Deep tunnelling of CD₃ in 1-bromo-1,1-dichloroethane

The CD₃ group of 1-bromo-1,1-dichloroethane (SMILES CC(Cl)(Cl)Br) turns about its C–C bond. In cm⁻¹, on 2π-periodic functions,

H = −2.64 d²/dφ² + V, V = 2023(1 − cos 3φ)/2 + 18(1 − cos 6φ)/2.

V was fitted to MP2/def2-TZVP energies along a relaxed scan, and F = 2.64 comes from the reduced moment of inertia; the rounded numbers define H.

The ground state, of energy E₀, has period 2π/3. The lowest level whose state gains a phase exp(2πi/3) over that angle lies higher by δ. Bound δ without subtracting two energies. All claims are about this model, not about experiment.

Bounds on E₀, δ and the integrals M and R are rounded outwards (lower ones down, upper ones up), but the tabulated q± and ψ± to the nearest. Ratios, percentages and bounds on δ come from the printed numbers.

Put θ = 3φ, let ψ be the ground state, and write M = ∫ψ² dθ and R = ∫ψ⁻² dθ over one period. Write the other state as fψ, with f(θ + 2π) = exp(2πi/3)f(θ). Then δ = min 23.76∫ψ²|f′|²/∫ψ²|f|². Over any period f changes by √3|f|, so by Cauchy–Schwarz 3|f|² ≤ R∫ψ²|f′|², and δ ≥ 71.28/(MR). Since 4·18 < 2023, V rises all the way from θ = 0 to π, and ψ falls. Now try f = 1 + (exp(2πi/3) − 1)t, with t(θ) = R⁻¹∫₀^θ ψ⁻². It has |f|² = 1 − 3t(1 − t), and ψ²t ≤ θ/R up to π, so ∫ψ²|f|² ≥ M − 3π²/R and δ ≤ 71.28/(MR − 3π²).

A rough E₀ is enough. With c = cos θ, exp(4.56c) has local energy 535.4441 − 903.1544c + 476.0559c² ≥ 107, which is Barta's lower bound. The state cos^18(θ/2) has ⟨c⟩ = 18/19 and energy 23.76·18²/140 + 2023/38 + 18·37/(19·20) ≈ 54.99 + 53.24 + 1.75. So 107 ≤ E₀ ≤ 110.

Start at the barrier top with ψ = 1, ψ′ = 0, and follow ψ″ = qψ, q = (V − E₀)/23.76, into the well. By Sturm's comparison a larger q makes ψ larger. On 6 steps of 30°, use q₊ = (max V − 107)/23.76 or q₋ = (min V − 110)/23.76, with values of ψ± at each step's end:

θ | V | q₋ | q₊ | ψ₋ | ψ₊
180° to 150° | 2023.0 to 1892.0 | 75.00 | 80.64 | 46.6 | 55.1
150° to 120° | 1892.0 to 1530.8 | 59.80 | 75.13 | 2830 | 5240
120° to 90° | 1530.8 to 1029.5 | 38.70 | 59.92 | 82500 | 320000
90° to 60° | 1029.5 to 519.3 | 17.22 | 38.83 | 903000 | 9370000
60° to 30° | 519.3 to 140.0 | 1.263 | 17.35 | 3150000 | 1.03×10⁸
30° to 0° | 140.0 to 0.0 | −4.630 | 1.390 | held | 3.65×10⁸

The first entries are cosh(8.660π/6) and cosh(8.980π/6). ψ₋ is held constant from the step on which it would turn down, since the true ψ keeps rising. Integrating exactly, M ≤ 2∫ψ₊² ≤ 6.23×10¹⁶ and R ≤ 2∫ψ₋⁻² ≤ 0.2310, which already proves δ ≥ 4.95×10⁻¹⁵ cm⁻¹. The table refines the steps, and its starred rows use 109.898 ≤ E₀ ≤ 109.899, from 17 plane waves and a Schur complement.

steps | M | R | δ | upper/lower | time
6 | [1.51×10¹³, 6.23×10¹⁶] | [0.2227, 0.2310] | [4.95×10⁻¹⁵, 2.12×10⁻¹¹] | 4300 | 1 ms
20 | [3.77×10¹⁴, 4.66×10¹⁵] | [0.22276, 0.22374] | [6.83×10⁻¹⁴, 8.49×10⁻¹³] | 12 | 2 ms
100 | [1.02×10¹⁵, 1.79×10¹⁵] | [0.22285, 0.22314] | [1.78×10⁻¹³, 3.14×10⁻¹³] | 1.76 | 8 ms
500 | [1.24×10¹⁵, 1.48×10¹⁵] | [0.22288, 0.22309] | [2.15×10⁻¹³, 2.58×10⁻¹³] | 1.20 | 40 ms
2500 | [1.29×10¹⁵, 1.42×10¹⁵] | [0.22289, 0.22308] | [2.25×10⁻¹³, 2.48×10⁻¹³] | 1.10 | 200 ms
2500* | [1.299×10¹⁵, 1.325×10¹⁵] | [0.2230621, 0.2230663] | [2.411×10⁻¹³, 2.460×10⁻¹³] | 1.020 | 100 ms
20000* | [1.3102×10¹⁵, 1.3135×10¹⁵] | [0.22306388, 0.22306445] | [2.4328×10⁻¹³, 2.4390×10⁻¹³] | 1.0025 | 1.3 s

At 2500 steps the rough E₀ accounts for 79% of ln(upper/lower). In the end E₀ is known to 0.001 cm⁻¹ and δ to 6.2×10⁻¹⁶, or 0.25% of itself; subtraction would need both levels to 19 digits (uncertified, it gives 2.4359×10⁻¹³). Half a tunnelling period of the CD₃ group in 1-bromo-1,1-dichloroethane is about 69 s. Mathieu's deep-well formula 142.56·√(2/π)·s^(3/4)·exp(−4√s), with s = 2023/23.76 ≈ 85.1431 and the term 18(1 − cos 6φ)/2 ignored, gives 2.98×10⁻¹³, or 1.22 times the lower bound.

Gaps and ratios use the printed bounds unless stated. Intermediate decimals and uncertified values are each rounded from full precision. The final bounds are the row with 20000 steps, and the worked staircase is the first row.